Ground-state bootstrap of two planar rotors with cosine coupling

The angles φⱼ have period 2π, and nⱼ = −i ∂/∂φⱼ has no cut-off. H = 2n₁² + n₂² + V, with
  V = 4 cos(φ₁ − φ₂) − 6 cos 3φ₁ − 6 cos 3φ₂.
Bound the ground energy E₀ on both sides.

Bounds are rounded outwards (lower ones down, upper ones up). Gaps and growth factors come from the printed numbers.

The ground state is invariant under (φ₁, φ₂) → (−φ₁, −φ₂). For an angle θ, write i[H, θ] = 2κm with [θ, m] = i, and V′ = i[m, V]. The stationarity of m sin tθ is the recursion 2κt⟨m cos tθ m⟩ = ⟨V′ sin tθ⟩ − ½κt³⟨cos tθ⟩. For instance, at t = 1:
  θ = 3φ₁: κ = 18, m = (1/3)n₁, V′ = (−4 sin(φ₁ − φ₂) + 18 sin 3φ₁)/3
    ⟨m cos θ m⟩ = (9 − 27⟨cos 3φ₁⟩ − 2⟨cos(2φ₁ + φ₂)⟩ + 2⟨cos(4φ₁ − φ₂)⟩ − 9⟨cos 6φ₁⟩)/108
  θ = φ₁ − φ₂: κ = 3, m = (2n₁ − n₂)/3, V′ = −4 sin(φ₁ − φ₂) + 12 sin 3φ₁ − 6 sin 3φ₂
    ⟨m cos θ m⟩ = (−4 − 3⟨cos(φ₁ − φ₂)⟩ + 12⟨cos(2φ₁ + φ₂)⟩ + 6⟨cos(φ₁ + 2φ₂)⟩ + 4⟨cos(2φ₁ − 2φ₂)⟩ − 12⟨cos(4φ₁ − φ₂)⟩ − 6⟨cos(φ₁ − 4φ₂)⟩)/12
  θ = 3φ₂: κ = 9, m = (1/3)n₂, V′ = (4 sin(φ₁ − φ₂) + 18 sin 3φ₂)/3
    ⟨m cos θ m⟩ = (18 − 4⟨cos(φ₁ + 2φ₂)⟩ − 27⟨cos 3φ₂⟩ + 4⟨cos(φ₁ − 4φ₂)⟩ − 18⟨cos 6φ₂⟩)/108

For a real periodic F, H is the local energy ε = (H exp F)/exp F plus a positive form in the operators ∂ⱼ − ∂ⱼF. Take
  F = −0.39 cos(φ₁ − φ₂) + 0.26 cos 3φ₁ + 0.41 cos 3φ₂
  ∂₁F = 0.39 sin(φ₁ − φ₂) − 0.78 sin 3φ₁
  ∂₂F = −0.39 sin(φ₁ − φ₂) − 1.23 sin 3φ₂
  ε = −1.593 + 2.83 cos(φ₁ − φ₂) − 1.32 cos 3φ₁ + 0.6084 cos(2φ₁ + φ₂) + 0.4797 cos(φ₁ + 2φ₂) − 2.31 cos 3φ₂ + 0.22815 cos(2φ₁ − 2φ₂) − 0.6084 cos(4φ₁ − φ₂) − 0.4797 cos(φ₁ − 4φ₂) + 0.6084 cos 6φ₁ + 0.75645 cos 6φ₂
A sum of squares proves ε ≥ −6.1, so E₀ ≥ −6.1. With more harmonics,
  F = −0.47 cos(φ₁ − φ₂) + 0.32 cos 3φ₁ + 0.01 cos(2φ₁ + φ₂) + 0.53 cos 3φ₂ + 0.02 cos(4φ₁ − φ₂) − 0.01 cos 6φ₁ − 0.02 cos 6φ₂
  ε = −2.53485 + 2.398 cos(φ₁ − φ₂) − 0.0543 cos 3φ₁ + 1.002 cos(2φ₁ + φ₂) + 0.7614 cos(φ₁ + 2φ₂) − 1.0392 cos 3φ₂ + 0.31245 cos(2φ₁ − 2φ₂) − 0.24 cos(4φ₁ − φ₂) − 0.7473 cos(φ₁ − 4φ₂) + 0.2046 cos 6φ₁ − 0.018 cos(5φ₁ + φ₂) − 0.03135 cos(4φ₁ + 2φ₂) + 0.0159 cos(2φ₁ + 4φ₂) − 0.0564 cos(φ₁ + 5φ₂) + 0.54405 cos 6φ₂ − 0.0846 cos(5φ₁ − 2φ₂) + 0.0012 cos(2φ₁ − 5φ₂) + 0.21 cos(7φ₁ − φ₂) + 0.0318 cos(4φ₁ − 4φ₂) + 0.0564 cos(φ₁ − 7φ₂) − 0.1152 cos 9φ₁ − 0.0024 cos(8φ₁ + φ₂) + 0.0024 cos(4φ₁ + 5φ₂) − 0.0012 cos(2φ₁ + 7φ₂) − 0.1908 cos 9φ₂ + 0.0066 cos(8φ₁ − 2φ₂) − 0.0096 cos(10φ₁ − φ₂) − 0.0024 cos(4φ₁ − 7φ₂) + 0.0036 cos 12φ₁ + 0.0072 cos 12φ₂
Now ε ≥ −5.27, so E₀ ≥ −5.27.

At level L, an operator O combines products of up to L of V's exponentials, and of up to L − 1 with one nⱼ. Every state has ⟨O†O⟩ ≥ 0, and the ground state is stationary and has ⟨O†[H, O]⟩ ≥ 0 too. The least and greatest ⟨H⟩ that they allow bound E₀, by exactly checked semidefinite duals. The gap is from the lower bound to the best trial energy, relative to the energy gained from V, −E₀ ≈ 4.42.

L | operators | lower, from ⟨O†O⟩ alone | lower | upper | gap | seconds
1 | 9 | −7.10 | −6.28 | none | 0.42 | 0.08
2 | 39 | −4.55 | −4.443 | 2.36 | 0.0052 | 0.7
3 | 105 | −4.4259 | −4.419988 | 0.38 | 5.9×10⁻⁶ | 16

Trial states give E₀ ≤ −4.11 (a product state) and E₀ ≤ −4.419962 (all |nⱼ| ≤ 15). With constraints left out at level 2:

restriction | lower | distance from the best trial energy grows by
no exponential multiplies an nⱼ | −4.62 | ×8.7
only multiples of one term's angle | −4.512 | ×4.0
⟨O†[H, O]⟩ ≥ 0 only at level 1, stationarity kept | −4.517 | ×4.2
no new operator uses 3φ₁ | −4.63 | ×9.1
no new operator uses φ₁ − φ₂ | −4.87 | ×20

The constraints bound other means too. The last two columns are uncertified.

mean of | certified at level 2, with ⟨H⟩ ≤ the trial energy | an optimum of ⟨O†O⟩ ≥ 0 at level 1 | product state
cos(φ₁ − φ₂) | [−0.626, −0.585] | −0.82 | −0.55
cos 3φ₁ | [0.283, 0.336] | 0.49 | 0.29
cos 3φ₂ | [0.477, 0.542] | 0.61 | 0.57
n₁² | [0.62, 0.79] | 0.74 | 0.66
n₁n₂ | [−0.191, −0.129] | −0.099 | 0 within 10⁻⁴
n₂² | [1.36, 1.70] | 1.33 | 1.94

Second-order perturbation theory gives −5.67, which is provably too low. The harmonic approximation min V + ½Σω, with min V ≈ −14.206 and ω ≈ 10.52, 14.92, gives −1.486, which is provably too high.